A two-dimensional exciton moving across a magnetic field

An electron and a hole with mass ratio m_h/m_e = 1 have pseudomomentum K = 5 across a field B = 10, which puts their guiding centres K/B = 0.5 apart. In units with reduced mass and Coulomb coupling 1, their relative motion has H = ½p² + 12.5(x − 0.5)² + 12.5y² − 1/r. Enclose E, the lowest level with even parity under y → −y, in the 2D continuum.

Bounds, including intermediate ones, are rounded outwards (lower ones down, upper ones up), and each ε up to which W ≥ 0 is proved is rounded down. Gaps and percentages come from the printed numbers.

Expanded, H = H₀ − 1/r with H₀ = ½p² + 12.5r² − 12.5x + 3.125. Its normal modes have Ω = 5 along x; Ω = 5 along y. So its spectrum in the sector starts at E₀ = 5.

Dropping the harmonic terms leaves the Coulomb level n = 1/2, so E ≥ −2. Giving 0.335p² to the attraction puts its level n = 1/2 at −2/0.67. Then H₀ − 0.335p² starts at 5·√0.33 ≥ 2.872. Together, E ≥ −0.114. From above, the trial function e^(−λr) with n, abs(m) = 1/2, 0 has ⟨H⟩ = 0.5λ² − 2λ + 3.125 + 18.75/λ², and λ = 3.2 gives E ≤ 3.677.

To prove E ≥ ε, show that H − ε has no negative eigenvalue. For a share t of the kinetic energy, write H − ε = [t(p² + λ²)/2 − 1/r] + W. The bracket is diagonal in the Sturmians, which are Coulomb functions with the common exponent λ and ⟨1/r⟩ = 1. Its entries are tλn − 1, with n = radial nodes + |m| + ½, so only the first few are negative. If W ≥ 0, then W ≥ WP(PWP)⁻¹PW for any projector P (Aronszajn), and with P on a few Sturmians that leaves a finite matrix. For one function φ, with w = ⟨s, Wφ⟩ on each Sturmian s, the determinant changes sign, so that one negative eigenvalue is lifted, if ⟨φ, Wφ⟩ + Σw²/(tλn − 1) < 0. Sturmians left out of a table have w = 0.

Take t = 0.32, λ = 4 and ε = 1.56. Then H₀ − 0.16p² starts at 5·√0.68 ≥ 4.1231. That is at least ε + tλ²/2 = 4.12, so W ≥ 0. For the single Sturmian φ with n, abs(m) = 1/2, 0,
  Wφ = [1.36/r − 6.435 + 12.5r² − 12.5x]φ.
The table has each operator's element between s and φ at λ = 1. By scaling, w is their sum with the weights −6.435/4 = −1.60875, 12.5/4³ ≈ 0.195313 and −12.5/4² = −0.78125, plus 1.36 for s = φ.
s (n, abs(m)) | overlap | r² | x | w | tλn − 1 | w²/(tλn − 1)
1/2, 0 | 1/2 | 3/4 | 0 | 0.70211 | −0.36 | −1.3693
3/2, 0 | −1/2 | −9/4 | 0 | 0.36492 | 0.92 | 0.14475
3/2, 1 | 0 | 0 | 3/4 | −0.58594 | 0.92 | 0.37318
5/2, 0 | 0 | 9/4 | 0 | 0.43945 | 2.2 | 0.087780
5/2, 1 | 0 | 0 | −√3/4 | 0.33829 | 2.2 | 0.052018
7/2, 0 | 0 | −3/4 | 0 | −0.14648 | 3.48 | 0.00617
The last column and ⟨φ, Wφ⟩ = 0.70211 add up to −0.0033 < 0. That lifts the bracket's only negative entry, so E ≥ 1.56.

A mixture φ = Σ c·s does better, at t = 0.15, λ = 6 and ε = 1.74. Then H₀ − 0.075p² starts at 5·√0.85 ≥ 4.6097. That covers ε + tλ²/2 = 4.44. With ⟨X⟩ for ⟨s, Xφ⟩ at λ = 6,
  w = ⟨s, Wφ⟩ = 5.1·n·c − 16.615⟨1⟩ + 12.5⟨r²⟩ − 12.5⟨x⟩.
s (n, abs(m)) | c | ⟨1⟩ | ⟨r²⟩ | ⟨x⟩ | w | tλn − 1 | w²/(tλn − 1)
1/2, 0 | 15 | 1.6667 | 0.11458 | 0.053695 | 11.319 | −0.55 | −232.95
3/2, 0 | −5 | −2.66667 | −0.454861 | −0.209197 | 2.9859 | 0.35 | 25.473
3/2, 1 | 2 | 0.64434 | 0.12959 | 0.68750 | −2.3796 | 0.35 | 16.179
5/2, 0 | 1 | 1.2500 | 0.71181 | 0.30542 | −2.9389 | 1.25 | 6.9097
5/2, 1 | −1 | −0.70534 | −0.29389 | −0.78183 | 5.0685 | 1.25 | 20.552
5/2, 2 | 0 | 0 | 0 | 0.22445 | −2.8056 | 1.25 | 6.2971
7/2, 0 | 0 | −0.25000 | −0.55208 | −0.19803 | −0.27188 | 2.15 | 0.0344
7/2, 1 | 0 | 0.23570 | 0.30602 | 0.35722 | −4.5562 | 2.15 | 9.6553
7/2, 2 | 0 | 0 | 0 | −0.19355 | 2.4194 | 2.15 | 2.7226
9/2, 0 | 0 | 0 | 0.21528 | 0.048113 | 2.0896 | 3.05 | 1.4316
9/2, 1 | 0 | 0 | −0.15509 | −0.065881 | −1.1151 | 3.05 | 0.408
9/2, 2 | 0 | 0 | 0 | 0.053791 | −0.67239 | 3.05 | 0.148
11/2, 0 | 0 | 0 | −0.034722 | 0 | −0.43403 | 3.95 | 0.0477
11/2, 1 | 0 | 0 | 0.031056 | 0 | 0.38820 | 3.95 | 0.0382
Here Σ cw = 142.1 and the last column sums to −143.1. Their total is negative, so E ≥ 1.74.

Now P takes all Sturmians with n ≤ N. The upper bound is Rayleigh–Ritz's in the same shells, with its own λ, and both are checked in interval arithmetic.
N | functions | λ | t | lower | upper | gap/binding | seconds, given λ
1/2 | 1 | 4 | 0.32 | 1.56 | 3.8 | 0.71 | 0.01
3/2 | 3 | 5.5 | 0.184 | 1.73 | 2.28 | 0.18 | 0.01
5/2 | 6 | 5.5 | 0.179 | 1.823 | 1.97 | 0.047 | 0.02
9/2 | 15 | 5.5 | 0.1769 | 1.8604 | 1.873 | 0.0040 | 0.02
13/2 | 28 | 5.5 | 0.1768 | 1.86218 | 1.86305 | 2.8e-4 | 0.03
19/2 | 55 | 8 | 0.09079 | 1.862345 | 1.8623652 | 6.4e-6 | 0.04
27/2 | 105 | 10 | 0.05972 | 1.86235842 | 1.86235885 | 1.4e-7 | 0.09
The binding energy obeys 3.13764115 ≤ E₀ − E ≤ 3.13764158, and relative gaps use its lower end. The earlier lower bounds fall short of the best upper one by 123% (free atom), 63% (shared kinetic energy), 9.6% (one-function projection) and 3.9% (mixture).

Perturbation theory from −2 adds 7.8125 at first order, and −24.26 (|m| = 0) and −13125/1024 (|m| = 1) at second order. Its total, −31.3, is below the best lower bound by 1060% of the binding energy.

Keeping only the lowest angular momenta, at N = 13/2 and the same λ, with t searched afresh:
max abs(m) | its weight in ψ at N = 27/2 (uncertified) | lower | upper
0 | 0.8035 | 1.62 | 3.4
1 | 0.1789 | 1.852 | 2.06
2 | 0.0163 | 1.8615 | 1.883
3 | 0.0012 | 1.86214 | 1.8646
4 | 7.0e-5 | 1.86216 | 1.86314

At N = 13/2 and λ = 5.5, a small t leaves more Sturmians with tλn < 1, and a large t makes W ≥ 0 fail sooner:
t | 1/(tλ) | W ≥ 0 is proved up to ε = | lower
0.02 | 9.09 | 4.647 | none found
0.04 | 4.55 | 4.293 | 1.818
0.1 | 1.82 | 3.230 | 1.8539
0.1768 | 1.03 | 1.8624 | 1.86218
0.35 | 0.519 | −1.263 | −1.27

The best Ritz function's moments (uncertified), with the first trial's in brackets, are ⟨1/r⟩ ≈ 4.32 (6.40), ⟨x²⟩ ≈ 0.167 (0.0732), ⟨y²⟩ ≈ 0.0727 (0.0732) and ⟨x⟩ ≈ 0.272 (0).

Other levels, bounded the same way:
sector | level | lower | upper | level − E ≥ | ≤
odd in y | 1 | 8.4198 | 8.4199 | 6.5574 | 6.5576

The sector's lowest level of H + gx is concave in g, and its slope is the mean ⟨x⟩. So the chords between lower bounds at ±g and E ≤ 1.86235885 enclose that mean.
g | lower at g | lower at −g | mean ≥ | ≤
4 | 2.69776606 | 0.43763078 | 0.20 | 0.36
0.4 | 1.96811838 | 1.75079405 | 0.264 | 0.279
0.04 | 1.87319114 | 1.85146759 | 0.2708 | 0.2723
The exciton's velocity is dE/dK = 2.5·(0.5 − ⟨x⟩), so 0.5692 ≤ dE/dK ≤ 0.5730, against 1.25 without the field.